⁹⁶Cd in the p3/2–f5/2–p1/2–g9/2 shell model with a surface delta force

⁹⁶Cd is modelled as 20 protons and 20 neutrons outside an inert ⁵⁶Ni core, in the finite basis of the orbits 1p3/2, 0f5/2, 1p1/2 and 0g9/2 at ε = 0, 0.8, 1.1 and 3.5 MeV. They interact only through the surface delta force −4πA δ(Ω₁₂), with all radial integrals set to 1 and A = 0.25 MeV. Bound the ground-state energy E, the lowest of 4,897 levels.

After allowing for any numerical error, bounds are rounded outwards (lower ones down, upper ones up). Gaps come from the printed numbers, and each set of other percentages is rounded to sum to 100%, counting any unlisted rest.

Some diagonal elements of the interaction V, in MeV:
p1/2–p1/2, J = 0, 1: −0.25, −0.25
p1/2–g9/2, J = 4, 5: −0.50, −0.27 (T = 0) and 0, −0.23 (T = 1)
g9/2–g9/2, J = 0…9: −1.25, −0.64, −0.30, −0.28, −0.16, −0.23, −0.09, −0.25, −0.05, −0.45
Between J = 0 pairs in p3/2, f5/2, p1/2, g9/2, V ≈ [−0.50, −0.61, −0.35, −0.79; −0.61, −0.75, −0.43, −0.97; −0.35, −0.43, −0.25, −0.56; −0.79, −0.97, −0.56, −1.25].

Average over all determinants of protons (p3/2)⁴ (f5/2)⁶ (p1/2)² (g9/2)⁸, neutrons (p3/2)⁴ (f5/2)⁶ (p1/2)² (g9/2)⁸. Pair counts times means of the unrounded V, isospin 0 then 1, are 10·(−0.3000) + 18·(−0.1667) for p3/2–p3/2, 24·(−0.3750) + 72·(−0.1250) for p3/2–f5/2, 8·(−0.3750) + 24·(−0.1250) for p3/2–p1/2, 32·(−0.3750) + 96·(−0.1250) for p3/2–g9/2, 21·(−0.3214) + 45·(−0.1500) for f5/2–f5/2, 12·(−0.3750) + 36·(−0.1250) for f5/2–p1/2, 48·(−0.3750) + 144·(−0.1250) for f5/2–g9/2, 3·(−0.2500) + 3·(−0.2500) for p1/2–p1/2, 16·(−0.3750) + 48·(−0.1250) for p1/2–g9/2 and 35.2·(−0.3409) + 84.8·(−0.1389) for g9/2–g9/2. With Σε = 70, this centroid gives E ≤ −79.77.

H is the sum over 780 pairs of V + (ε₁ + ε₂)/39, whose lowest eigenvalues, with their (J, T), are at least −2.655 (0⁺, 1), −1.900 (1⁺, 0), −1.092 (2⁺, 1) and −1.081 (2⁻, 0). So E ≥ 780·(−2.655) ≥ −2070.90.

Minimizing ⟨H⟩ over two-body density matrices that obey necessary conditions gives a lower bound. Coupled to good angular momentum, the matrix has 133 entries. D, Q and G require ⟨O†O⟩ ≥ 0 for O = aa, a†a† and a†a, and T1 and T2 require ⟨O†O + OO†⟩ ≥ 0 for a†a†a† and a†a†a, in blocks labelled by the rank, parity and isospin of O. Where a row's optimum clearly violates a block not yet imposed, one is named.
conditions | blocks, largest size | E ≥ | gap | violated eigenvalue | time
D | 26, 6 | −2070.29 | 56610% | G(1⁺, 0): −37 | 40 ms
DQ | 52, 6 | −90.61 | 209% | G(1⁺, 0): −0.30 | 80 ms
DG | 58, 9 | −86.83 | 101% | Q(3⁻, 0): −0.19 | 0.1 s
DQG | 84, 9 | −83.96 | 19% | T2(11/2⁺, 1/2): −0.043 | 0.2 s
+T1 | 130, 34 | −83.96 | 19% | T2(11/2⁺, 1/2): −0.043 | 0.9 s
+T2 | 181, 102 | −83.51 | 6.6% | – | 11 s
From above, Hartree–Fock (0.3 s) gives −81.22 and diagonalization in the better parity sector (2,533 states, 4 s) gives −83.28. So −83.51 ≤ E ≤ −83.28 MeV, with the lower bound from the +T2 row, whose own certificate isn't printed. Gaps to that upper bound are shares of 3.51 MeV, the trial state's gain below the centroid.

In the trial state, the DQG certificate's squares make up its gap of 0.68 MeV (G 52%, Q 48%). Of its 32 G blocks, these matter most. Listed, from unrounded values, are the lowest eigenvalue at the DQ optimum, the MeV lost if the block is dropped, its squares' value in the trial state, and the main transitions in its leading square.
block | eigenvalue | loss | value | transitions
(0⁺, 1) | 0.07 | 0.18 | <0.001 | 40% g9/2→g9/2, 26% f5/2→f5/2, 25% p3/2→p3/2
(3⁻, 0) | −0.15 | 0.089 | 0.02 | 82% g9/2→p3/2, 9% g9/2→f5/2, 8% p3/2→g9/2
(5⁻, 0) | −0.16 | 0.086 | 0.03 | 48% g9/2→p1/2, 22% g9/2→p3/2, 17% g9/2→f5/2
(5⁺, 0) | −0.30 | 0.084 | 0.03 | 79% g9/2→g9/2, 21% f5/2→f5/2
(1⁺, 0) | −0.30 | 0.079 | 0.01 | 76% f5/2→f5/2, 10% g9/2→g9/2, 5% p1/2→p1/2
(7⁻, 0) | −0.15 | 0.062 | 0.03 | 89% g9/2→f5/2, 11% f5/2→g9/2
(3⁺, 0) | −0.30 | 0.059 | 0.03 | 45% g9/2→g9/2, 22% p3/2→p3/2, 10% f5/2→p3/2
(7⁺, 0) | −0.30 | 0.031 | 0.04 | 100% g9/2→g9/2

The orbits' occupations (uncertified), and the number of pairs in the fullest J = 0 isotriplet, with I the total spin:
optimum | p3/2 | f5/2 | p1/2 | g9/2 | pairs | ⟨I²⟩
DQ | 7.74 | 11.49 | 3.81 | 16.96 | 8.26 | −161.6
DQG | 7.90 | 11.79 | 3.91 | 16.40 | 4.16 | 5.6
+T1 | 7.90 | 11.79 | 3.91 | 16.40 | 4.16 | 5.6
+T2 | 7.91 | 11.81 | 3.91 | 16.37 | 4.00 | 0.9
Hartree–Fock | 8.00 | 12.00 | 4.00 | 16.00 | 3.00 | 18.0
diagonalization | 7.93 | 11.85 | 3.93 | 16.28 | 4.02 | 0

With ⟨H⟩ ≤ −83.28 added, the last rung proves that the lowest state has, on average, 7.71 to 8.00 nucleons in p3/2, 11.52 to 11.98 in f5/2, 3.69 to 4.00 in p1/2 and 16.10 to 16.77 in g9/2.